Boundary terms in a cluster bound for the spinless t–V model on a two-dimensional net with triangles, 8-rings and three sites per cell at n = 1/2

Spinless fermions move on an infinite two-dimensional lattice with sites A, B and C in each cell. Each cell's bonds, with the far end's cell offset in brackets, are of four types:
  α: A–B, B–C
  β: A–C
  γ: A–C(1,0)
  δ: B–B(1,1)
Coordination numbers are 3 for A and C, and 4 for B.

  H = Σ_bonds [−t T_ij + V q_i q_j],

with T_ij = c†_i c_j + h.c. and q_i = n_i − ½. Here t = 1 and V = −0.5. There are n = 1/2 fermions per site, or 3/2 per cell, and e is the ground-state energy per site.

Take the cluster B00 A01 B01 C01 A11 B11 C11 C21 B22, with sites numbered 1 to 9 in that order. Sites are named by position, so B10 is site B of cell (1,0). Which equalities between the means of equivalent operators raise its lower bound on e most, once the weights of H's own terms are optimized?

Bounds are rounded outwards (lower ones down, upper ones up). Gaps and percentages come from the printed numbers.

Averaging a ground state over the lattice's symmetries keeps its energy and gives equivalent terms equal means. The equivalent sites are A ~ C. So if a cluster operator h has the same total coefficient, for each type of term, as one cell of H − μ Σ q_i, then 3e = ⟨h⟩, which is at least the lowest level λ of h over all sectors of particle number. Each bound has its own best μ, and a cluster's means refer to a mixture of the lowest states of h with the right density. The cluster has the bonds α 23 34 56 67, β 24 57, γ 27 58, δ 16 69. Equal weights give
  h = −0.5(T_16 + T_23 + T_24 + T_27 + T_34 + T_56 + T_57 + T_58 + T_67 + T_69) − 0.25(q_1 q_6 + q_2 q_3 + q_2 q_4 + q_2 q_7 + q_3 q_4 + q_5 q_6 + q_5 q_7 + q_5 q_8 + q_6 q_7 + q_6 q_9) − μ[0.4(q_2 + q_4 + q_5 + q_7 + q_8) + 0.25(q_1 + q_3 + q_6 + q_9)],
and e ≥ −0.86150 at μ ≈ 0.01. The largest sector has 126 states. Some of the means that should agree are (uncertified)
  T_23 0.541, T_34 0.736, T_56 0.337, T_67 0.393;
  q_2 q_3 −0.061, q_3 q_4 −0.118, q_5 q_6 −0.022, q_6 q_7 −0.035;
  T_24 0.541, T_57 0.498;
  T_27 0.528, T_58 0.773;
  q_2 q_7 −0.069, q_5 q_8 −0.151;
  q_2 −0.087, q_4 −0.131, q_5 −0.015, q_7 0.083, q_8 0.174;
  q_1 0.055, q_3 −0.133, q_6 −0.014.
The optimized weights, at μ = 0.23, round to
  h = −0.36 T_23 − 0.11 T_34 − 0.66 T_56 − 0.87 T_67 − 0.39 T_24 − 0.61 T_57 − 0.82 T_27 − 0.18 T_58 − (T_16 + T_69)/2 − 0.13 q_2 q_3 − 0.01 q_3 q_4 − 0.38 q_5 q_6 − 0.48 q_6 q_7 − 0.13 q_2 q_4 − 0.37 q_5 q_7 − 0.3 q_2 q_7 − 0.2 q_5 q_8 − 0.5(q_1 q_6 + q_6 q_9)/2 − 0.06 q_2 − 0.11 q_4 − 0.19 q_5 − 0.15 q_7 + 0.05 q_8 − 0.1 q_3 − 0.13 q_6.
With 0, 1, 2, … fermions the lowest levels are about −0.28, −1.61, −2.22, −2.385, −2.385, −2.385, −2.383, −2.27, −1.75, −0.97. The proved minimum gives e ≥ −2.38519/3 ≥ −0.79507. A separate certificate, not shown, has less rounded coefficients, and its own minimum over all particle numbers gives −0.79478.

Upper bounds come from trial states. Uncorrelated sites, filled at random, have energy 0. A Hartree–Fock state with about equal densities on equivalent sites gives e ≤ −0.73724. Separate strips holding 14/15 of the bonds, in matrix-product states of bond dimension 50, give e ≤ −0.69188. A gap is the distance from a lower bound to −0.73724, relative to the energy 0.73724 gained over the uncorrelated sites.

If operators F and G are equivalent in the lattice, a multiple of F − G may be added to h, and the best one forces ⟨F⟩ = ⟨G⟩. Below, operators are averaged over the permutations generated by (1 9). For the five types of operator whose means disagree most, among simple ones on up to three orbitals, imposing just the most violated relation gives
  T_47 − T_78, with mean 0.154: e ≥ −0.79082;
  T_46 − T_35, with mean 0.066: e ≥ −0.79450;
  T_68 − T_37, with mean 0.060: e ≥ −0.79440;
  q_8 T_57 − q_7 T_24, with mean 0.050: e ≥ −0.79216;
  q_7 T_68 − q_4 T_37, with mean 0.040: e ≥ −0.79335.
Each step below makes such trials and keeps the best, reoptimizing all coefficients. An arrow is a translation, and ~ another symmetry.
step | F | G | their sites | ⟨F⟩, ⟨G⟩ before | both after | lower bound | its rise as a share of the starting gap
1 | T_47 | T_78 | C01 C11 → C11 C21 | −0.096, −0.250 | −0.166 | −0.79082 | 6.9%
2 | T_37 | T_68 | B01 C11 → B11 C21 | −0.023, −0.094 | −0.041 | −0.78986 | 1.7%
3 | T_46 | T_35 | C01 B11 ~ B01 A11 | −0.040, −0.185 | −0.059 | −0.78951 | 0.6%
4 | q_8 T_67 | q_7 T_34 | C21 B11 C11 → C11 B01 C01 | 0.008, −0.008 | 0.001 | −0.78924 | 0.5%
5 | T_12 | T_18 | B00 A01 ~ B00 C21 | −0.150, −0.171 | −0.157 | −0.78907 | 0.3%
6 | T_15 | T_17 | B00 A11 ~ B00 C11 | −0.144, −0.165 | −0.154 | −0.78898 | 0.2%
7 | q_1 T_79 | q_1 T_59 | B00 C11 B22 ~ B00 A11 B22 | 0.042, 0.031 | 0.037 | −0.78893 | 0.1%
8 | q_3 T_45 | q_6 T_45 | B01 C01 A11 ~ B11 C01 A11 | 0.033, 0.027 | 0.028 | −0.78891 | 0.03%

At step 2 the largest mismatch, 0.116 between T_46 and T_35, would have gained 0.00024, against 0.00096 for the one kept.

Optimizing the weights of H's terms imposes 16 relations and gives −0.79478. Whole families add to that:
family | more relations | lower bound | share of that gap closed
+ q_k T_ij | 62 | −0.78883 | 10%
+ T_ij | 7 | −0.78922 | 10%
+ q_k q_i q_j | 20 | −0.79239 | 4.2%
+ q_i q_j | 7 | −0.79380 | 1.7%
+ the families on up to two orbitals together | 14 | −0.78908 | 10%
+ the families on up to three orbitals together | 96 | −0.78861 | 11%
The single families' largest mismatches at the optimized weights are q_8 T_57 0.085 against q_7 T_24 0.035; T_47 −0.096 against T_78 −0.250; q_2 q_4 q_7 −0.010 against q_5 q_7 q_8 −0.021; q_4 q_7 −0.005 against q_7 q_8 −0.026.
The last row took 8 s from a warm start, and the eight chosen relations reach 95% of its gain over their starting point.

The gap 0.05137 of the best bound splits among the terms of H by the difference of their uncertified means:
term | coefficient per site | mean in the bound | in the best trial state | part of the gap
T_ij on α bonds | −2/3 | 0.436 | 0.409 | 0.018
q_i q_j on α bonds | −1/3 | −0.040 | −0.042 | 0.001
T_ij on β bonds | −1/3 | 0.431 | 0.458 | −0.009
q_i q_j on β bonds | −1/6 | −0.039 | −0.053 | 0.002
T_ij on γ bonds | −1/3 | 0.661 | 0.611 | 0.017
q_i q_j on γ bonds | −1/6 | −0.102 | −0.093 | −0.002
T_ij on δ bonds | −1/3 | 0.545 | 0.466 | 0.026
q_i q_j on δ bonds | −1/6 | −0.066 | −0.054 | −0.002

Result: −0.78861 ≤ e ≤ −0.73724, a gap of 7.0%. The lower bound comes from adding the families on up to three orbitals together, by a separate certificate that is not shown.